Valence bonds for a Heisenberg magnet on a square with a triangular roof

Site i has spin sᵢ and spin vector Sᵢ (ħ = 1). Enclose the lowest level E₀ of total spin 1/2, for
  (a) H = 3S₁·S₂ + 2S₁·S₄ + S₁·S₅ + 2S₂·S₃ + S₂·S₅ + 3S₃·S₄, with all spins 1/2
  (b) H = 5S₁·S₂ + S₁·S₄ + S₁·S₅ + S₂·S₃ + S₂·S₅ + 5S₃·S₄, with all spins 1/2
  (c) H = S₁·S₂ + S₁·S₄ + 2S₁·S₅ + S₂·S₃ + 2S₂·S₅ + 2S₃·S₄, with all spins 1/2

Bounds, including those on percentages, are rounded outwards (lower ones down, upper ones up). Percentages come from the rounded numbers as printed.

(a) Let (i j) be the singlet ↑ᵢ↓ⱼ − ↓ᵢ↑ⱼ, and let the unpaired spin point up. A basis is a = (1 2)(3 4), b = (2 3)(4 5), c = (1 2)(4 5), d = (1 4)(2 3), e = (2 5)(3 4). The operator Tᵢⱼ = ½ − 2Sᵢ·Sⱼ is 1 minus the swap, and crossed bonds reduce by (1 3)(2 4) = (1 2)(3 4) + (1 4)(2 3) and (1 3)↑₂ = (1 2)↑₃ + (2 3)↑₁. It turns a, b, c, d, e into
  T₁₂: 2a, −c, 2c, −a, −a
  T₁₄: −d, −d, a + b + c + d + e, 2d, a + b + c + d + e
  T₁₅: a + e, b + d, −a − b − d − e, b + d, a + e
  T₂₃: −d, 2b, −b, 2d, −b
  T₂₅: −e, −e, a + b + c + d + e, a + b + c + d + e, 2e
  T₃₄: 2a, −e, −a, −a, 2e
Here H = 3 + K/2 with K = −3T₁₂ − 2T₁₄ − T₁₅ − 2T₂₃ − T₂₅ − 3T₃₄, and
  Ka = −13a + 4d
  Kb = −5b + 3c + d + 4e
  Kc = a − 9c − 2d − 2e
  Kd = 5a − 2b − c − 10d − e
  Ke = −2c − 2d − 11e

The characteristic polynomial is x⁵ + 48x⁴ + 878x³ + 7648x² + 31745x + 50160 = (x² + 20x + 95)(x³ + 28x² + 223x + 528). At x = −16.32 − u, x³ + 28x² + 223x + 528 is −(u³ + 20.96u² + 108.1072u + 0.480…), which has no zero for u ≥ 0, and at x = −16.31 it has the other sign, about 0.60. The factor x² + 20x + 95 first vanishes at −10 − √5 ≈ −12.24. So the lowest root lies between −16.32 and −16.31. Hence −5.16 ≤ E₀ ≤ −5.155. The best single pairing, (1 2)(3 4), has −9/2, so resonance supplies between 12% and 13% of E₀.

(b) Here H = 7/2 + K/2 with K = −5T₁₂ − T₁₄ − T₁₅ − T₂₃ − T₂₅ − 5T₃₄, and
  Ka = −21a + 2d
  Kb = −3b + 5c + 6e
  Kc = 4a − 12c − d − e
  Kd = 9a − 2b − c − 6d − e
  Ke = 3a − c − d − 14e

The characteristic polynomial is x⁵ + 56x⁴ + 1134x³ + 10168x² + 38925x + 49432 = (x² + 26x + 167)(x³ + 30x² + 187x + 296). At x = −22.17 − u, x³ + 30x² + 187x + 296 is −(u³ + 36.51u² + 331.3267u + 1.27…), and at x = −22.16 it is about 2.03. The factor x² + 26x + 167 first vanishes at −13 − √2 ≈ −14.41. So the lowest root lies between −22.17 and −22.16. Hence −7.585 ≤ E₀ ≤ −7.58. The best single pairing, (1 2)(3 4), has −15/2, so resonance supplies between 1.0% and 1.2% of E₀.

(c) Here H = 9/4 + K/2 with K = −T₁₂ − T₁₄ − 2T₁₅ − T₂₃ − 2T₂₅ − 2T₃₄, and
  Ka = −8a + 2d
  Kb = −4b + c − d + 4e
  Kc = a − 5c − d − e
  Kd = a − 4b − 2c − 8d − 2e
  Ke = −2a − c − d − 11e

The characteristic polynomial is x⁵ + 36x⁴ + 492x³ + 3148x² + 9252x + 9720 = (x + 10)(x² + 10x + 18)(x² + 16x + 54). The factor x² + 16x + 54 first vanishes at −8 − √10 ≈ −11.16 and x² + 10x + 18 first vanishes at −5 − √7 ≈ −7.65. The lowest root is −8 − √10 ≈ −11.1623. Hence E₀ = −7/4 − √10/2 ≈ −3.3311. The best single pairing, (1 5)(3 4), has −3, so resonance supplies about 9.9% of E₀.